The Hartree–Fock weight in hydroxylamine, from energy moments

Hydroxylamine, H₃NO, has the SMILES NO, whose order numbers its heavy atoms. The conformer taken has these (x, y, z) in Å and their images under x → −x: N1 (0, 0.05, −0.52), O2 (0, 0.02, 0.92), H on N1 (−0.81, −0.52, −0.77), H on O2 (0, 0.96, 1.15). Ĥ is the Coulomb Hamiltonian of 8 electrons (10 more are frozen) in 8 orbitals: 5a′² 6a′² 2a″² 7a′² of Hartree–Fock (RHF) in cc-pVDZ, and the span of their 4 most occupied MP2 natural virtuals. Its rounded integrals define a finite-basis problem, not the continuum one. Energies are in mEh, with totals counted from E(RHF) = −130.996 Eh. The Fock levels are 5a′ −662 (62% on O2), 6a′ −605 (50% on O2), 2a″ −471 (82% on O2), 7a′ −422 (74% on N1), 8a′ 537 (52% on N1), 9a′ 950, 10a′ 1008 and 3a″ 1186. Percentages are uncertified weights of orbitals on atoms and, below, of vectors in excitations i → a of the RHF determinant (only the largest are listed).

ψ is the lowest of 924 ¹A′ states (in Cs), with energy E₀. Bound w = |⟨Φ|ψ⟩|², for the RHF determinant Φ, from its Lanczos coefficients a_k (diagonal) and b_k, which encode its energy moments, and a sharp floor under the second level. Bounds are rounded outwards. Widths are taken from the printed bounds; other table entries, intermediate steps and diagnostics use unrounded values.

As exceptions, (V/D)², the share of the variance and the share of the slack come from the printed numbers.

The second ¹A′ level (92% 7a′ → 8a′), rounded down, is β = 412. A verified Cholesky factorization of Ĥ − β plus a rank-one term proves that only ψ lies below it (this step needs the whole matrix, and is not timed below). So w is Φ's whole weight below 412. These are the heaviest excitations in ψ, each with the norm V and mean energy D of its part of ĤΦ, and the first-order weight (V/D)² (all uncertified):
excitation | coupling V | energy D | (V/D)² | weight in ψ
6a′² → 8a′² | 132 | 1458 | 0.0082 | 0.0053
6a′ 7a′ → 8a′ 10a′ | 133 | 1939 | 0.0047 | 0.0033
6a′ 2a″ → 8a′ 3a″ | 143 | 2160 | 0.0044 | 0.0022
7a′² → 10a′² | 106 | 2080 | 0.0026 | 0.0022
5a′ 2a″ → 9a′ 3a″ | 156 | 2621 | 0.0035 | 0.0022

Their V² make up 40% of the variance, b₁² = 477.35². With a₁ = 0, Cantelli's inequality gives w ≥ 412²/(412² + 477.35²) ≈ 0.426. Next, a₂ = 2654.08, so the Ritz values are 1327.04 ∓ √(1327.04² + 477.35²) = −83.24 and 2737.32. As E₀ is below the first, averaging (Ĥ − 2737.32)² in Φ gives w ≤ (477.35² + 2737.32²)/2820.56² ≈ 0.971 (Gauss). For the other side, the pivots of the Lanczos matrix minus β start from d₁ = −412, with d₂ = 2654.08 − 412 + 477.35²/412 = 2795.1. Closing the chain with a* = β + b₂²/d₂ = 412 + 838.49²/2795.1 = 663.5 makes β an eigenvalue, with the levels −121.2, 412 and 3026.8 (Gauss–Radau) and the lowest eigenvector (1, −0.2540, 0.2714). No spectrum with these moments has less weight below β (Chebyshev–Markov–Stieltjes), so w ≥ 1/(1 + 0.2540² + 0.2714²) ≈ 0.878.

Repeating this for 9 steps (4 ms to find a_k and b_k), the lowest levels also enclose E₀ (Lehmann, Ritz). The last column uses the uncertified w = 0.96254:
k | a_k | b_k | d_k | a* | E₀ ≥ | E₀ ≤ | w ≥ | w ≤ | width/(1 − w)
1 | 0 | 477 | −412 | −141 | −553.1 | 0 | 0.426 | 1 | 15
2 | 2654 | 838 | 2795 | 664 | −121.3 | −83.2 | 0.878 | 0.971 | 2.5
3 | 4008 | 1545 | 3344 | 1126 | −94.2 | −88.6 | 0.948 | 0.966 | 0.48
4 | 3419 | 1645 | 2293 | 1592 | −91.3 | −89.7 | 0.9580 | 0.9635 | 0.15
5 | 5299 | 1946 | 3707 | 1434 | −90.33 | −90.01 | 0.9615 | 0.9630 | 0.040
6 | 3835 | 2169 | 2401 | 2371 | −90.20 | −90.08 | 0.96215 | 0.96272 | 0.015
7 | 5512 | 2036 | 3141 | 1732 | −90.142 | −90.109 | 0.96243 | 0.96262 | 0.0051
8 | 4143 | 2238 | 2411 | 2489 | −90.130 | −90.117 | 0.962503 | 0.962584 | 0.0022
9 | 4227 | 1803 | 1737 | 2283 | −90.1264 | −90.1219 | 0.962524 | 0.962559 | 0.00093

At k = 3, 81% of the slack is in the lower bound, whose spectrum puts 0.020 at 412. The true second level has 2.5×10⁻⁵, and the heaviest excited levels have 0.0035 at 2021 (21% 7a′² → 10a′²), 0.0019 at 2164 (35% 6a′ 7a′ → 10a′²) and 0.0073 at 2820 (17% 5a′ 2a″ → 9a′ 3a″), uncertified. Lowering β to 161 or 10 would leave w ≥ 0.911 or 0.722. Knowing E₀ = −90.12 would give Eckart's w ≥ 412/502.12 ≈ 0.820, and Gordon's w ≤ 1/(1 + (90.12/477.35)²) ≈ 0.966, and then [0.952, 0.964] at k = 2, [0.9606, 0.9628] at k = 3 and [0.96211, 0.96263] at k = 4.

Varying N1–O2 (moving its two sides rigidly), with new orbitals each time:
N1–O2 | b₁ | a₂ | b₂ | β | w ≥ (Cantelli) | w at k = 2 | w later | heaviest excitation
1.30 Å | 450 | 2723 | 763 | 562 | 0.608 | [0.929, 0.975] | [0.9685, 0.9705] at k = 4 | 0.24% 6a′ 7a′ → 8a′ 10a′
1.44 Å | 477 | 2654 | 838 | 412 | 0.426 | [0.878, 0.971] | [0.9615, 0.9630] at k = 5 | 0.53% 6a′² → 8a′²
1.70 Å | 501 | 2480 | 955 | 205 | 0.143 | [0.682, 0.964] | [0.9384, 0.9402] at k = 7 | 0.98% 6a′ 7a′ → 8a′²
1.90 Å | 506 | 2372 | 1021 | 103 | 0.039 | [0.458, 0.960] | [0.9064, 0.9110] at k = 8 | 3.9% 7a′² → 8a′²
2.30 Å | 507 | 2234 | 1110 | −23 | none | [0.089, 0.956] | [0.8000, 0.8035] at k = 13 | 16% 7a′² → 8a′²

So w falls at each step from 1.30 Å to 2.30 Å.